Local-energy lower bounds in the M = 0⁻ sector of charges −1, −1, +4 with masses 4, 1, 6 in a plane

Particles 1, 2 and 3 have charges −1, −1, +4 and masses 4, 1, 6, and move in a continuous plane, with 1/r potentials. With ħ = 1,
H = p₁²/8 + p₂²/2 + p₃²/12 − 4/r₁ − 4/r₂ + 1/r₁₂,
where r₁ and r₂ are measured from particle 3 and p₃ = −p₁ − p₂.
The M = 0⁻ sector has angular momentum 0 and odd parity under reflection. It has no s orbitals, so its continuum starts at E∞ = −8.53333333…, the 2p energy of the pair (1, 3), whose reduced mass is 2.4. Bound the bottom E₁ of its spectrum from below without knowing any higher level, with gaps relative to the binding energy B = E∞ − E₁.

Bounds and the final range are rounded outwards (lower ends down, upper ends up). Gaps come from the printed numbers.

Barta's inequality. Every function of the sector is A times a function of r₁, r₂, r₁₂, with A = x₁y₂ − y₁x₂. Take φ = N exp(−S) with N = A, which needn't be normalizable. Writing ψ = φf gives ⟨H⟩ = ∫ |φ|² Σᵢ|∇ᵢf|²/(2mᵢ) + ⟨Hφ/φ⟩, so E₁ is at least the infimum of the local energy Hφ/φ = V + Σᵢ(ΔᵢS − |∇ᵢS|² + 2∇ᵢS·∇ᵢN/N)/(2mᵢ), as the kinetic energy annihilates N. The poles of the potential V cancel if S's slope in each distance is exactly that pair's reduced mass times its attraction, divided by ½ (in a plane) plus the order of N's zero where that pair meets, here 2.4 × 4/1.5, (6/7) × 4/1.5 and −0.8 × 1/1.5. That gives S₀ ≈ 6.4r₁ + (16/7)r₂ − (8/15)r₁₂ and, with θᵢ the angle at particle i,
Hφ/φ ≈ −11.76 + 0.85 cos θ₁ + 1.22 cos θ₂ − 2.44 cos θ₃.
This is least on a straight line, since a stationary triangle would need all three cosines' coefficients to share a strict sign. With particle 1, 2 or 3 in the middle it is −13.83, −14.57 or −7.25, so E₁ ≥ −14.57. Dropping the repulsion and p₃² gives −160/9, which is worse. From above, 140 Hylleraas terms give E₁ ≤ −10.38518, which sets the scale B ≈ 1.852.

Cubic corrections. Take S = S₀ + P/(ℓ² + r₁² + r₂²) with ℓ = 0.9, where the cubic P leaves those slopes unchanged wherever two particles meet. Hφ/φ is concave in P, so the best P solves a convex problem. Its terms were dropped one at a time, always the one least missed on a sample of triangles. The table admits them in the reverse order, and gives the best bound so far:
term added | E₁ ≥ | gap/B
r₁₂² | −14.57 | 2.3
r₁³ | −14.41 | 2.2
r₂³ | −12.63 | 1.2
r₂(r₁² − r₁₂²) | −11.79 | 0.76
r₁(r₂² − r₁₂²) | −11.74 | 0.73
[r₁r₂(r₁ + r₂ − r₁₂) + r₁₂(r₁² + r₂²)/2] | −11.72 | 0.72
r₁₂³ | −11.196 | 0.44
r₁² | −11.148 | 0.41
r₂² | −11.093 | 0.38
r₁₂(r₁² − r₂²) | −11.092 | 0.38
With all the terms, ℓ = 0.2 gives −11.338, ℓ = 0.4 gives −11.194, ℓ = 2 gives −11.282 and ℓ = 5 gives −12.09.

Certificates. Clearing denominators turns Hφ/φ − E into a polynomial of degree 11, and its Bernstein coefficients are checked to be nonnegative on boxes of size and shape that cover all triangles, however large. With P's coefficients rounded, which can cost a little,
P = 0.73r₁₂² − 1.5r₁³ − 1.2r₂³ proves E₁ ≥ −12.71;
P = 0.63r₁₂² − 1.2r₁³ − 0.63r₂³ − 0.45r₂(r₁² − r₁₂²) proves E₁ ≥ −11.8;
P = 0.297r₁² + 0.608r₁₂² − 1.95r₁³ − 1.03r₂³ − 0.51r₁₂³ − 0.665r₁(r₂² − r₁₂²) − 0.884r₂(r₁² − r₁₂²) + 0.91[r₁r₂(r₁ + r₂ − r₁₂) + r₁₂(r₁² + r₂²)/2] proves E₁ ≥ −11.151. On a few triangles, the local energy of S₀ compares as follows with that for the last P, whose three parts use the unrounded slopes:
r₁, r₂, r₁₂ | Hφ/φ for S₀ | S's three slopes | V | terms linear in S | quadratic term | Hφ/φ
0.3, 0.6, 0.3 | −13.83 | 6.22, 1.68, 0.0270 | −16.667 | 17.985 | −11.456 | −10.138
0.3, 0.6, 0.6 | −11.09 | 6.19, 1.72, 0.336 | −18.33 | 18.32 | −10.88 | −10.89
0.3, 0.6, 0.9 | −7.25 | 6.23, 1.84, 0.427 | −18.89 | 18.23 | −9.72 | −10.38
0.3, 1.5, 1.2 | −13.83 | 6.38, 1.08, 0.601 | −15.167 | 15.384 | −10.220 | −10.003
0.3, 1.5, 1.8 | −7.25 | 6.42, 1.14, 0.539 | −15.44 | 14.95 | −9.80 | −10.29
0.6, 0.3, 0.3 | −14.56 | 5.31, 2.22, −0.00431 | −16.67 | 18.48 | −10.72 | −8.91
0.9, 1.2, 1.5 | −10.27 | 5.36, 1.58, 0.578 | −7.1111 | 5.9047 | −8.8472 | −10.0536
1.5, 0.6, 1.2 | −12.94 | 4.27, 2.53, 0.429 | −8.50 | 9.78 | −8.92 | −7.64

What holds the cubic bound down at ℓ = 0.9. The dual optimum (uncertified) is a distribution over the triangles where Hφ/φ is least. Each row merges nearby triangles and shows the heaviest:
weight | r₁, r₂, r₁₂
61% | 0.38, 0.86, 1.02
19% | 0.069, 0.620, 0.551 (flat)
12% | infinitely large, as 1.00 : 0.71 : 0.29 (flat)
6% | 0.400, ≈ 0, 0.400 (flat)
2% | 0.269, 0.269, ≈ 0 (flat)
< 1% | all others

Higher degrees. Take S = S₀ + P/(ℓ² + r₁² + r₂²)ⁿ, with P of degree 2n + 1 and ℓ from a coarse scan:
n | coefficients | ℓ | E₁ ≥ | gap/B | seconds
1 | 10 | 0.9 | −11.092 | 0.38 | 1
2 | 40 | 0.4 | −10.4471 | 0.033 | 7
3 | 98 | 0.4 | −10.3928 | 0.0041 | 50
So −10.3928 ≤ E₁ ≤ −10.38518. The binding energy lies between 1.85184 and 1.85947.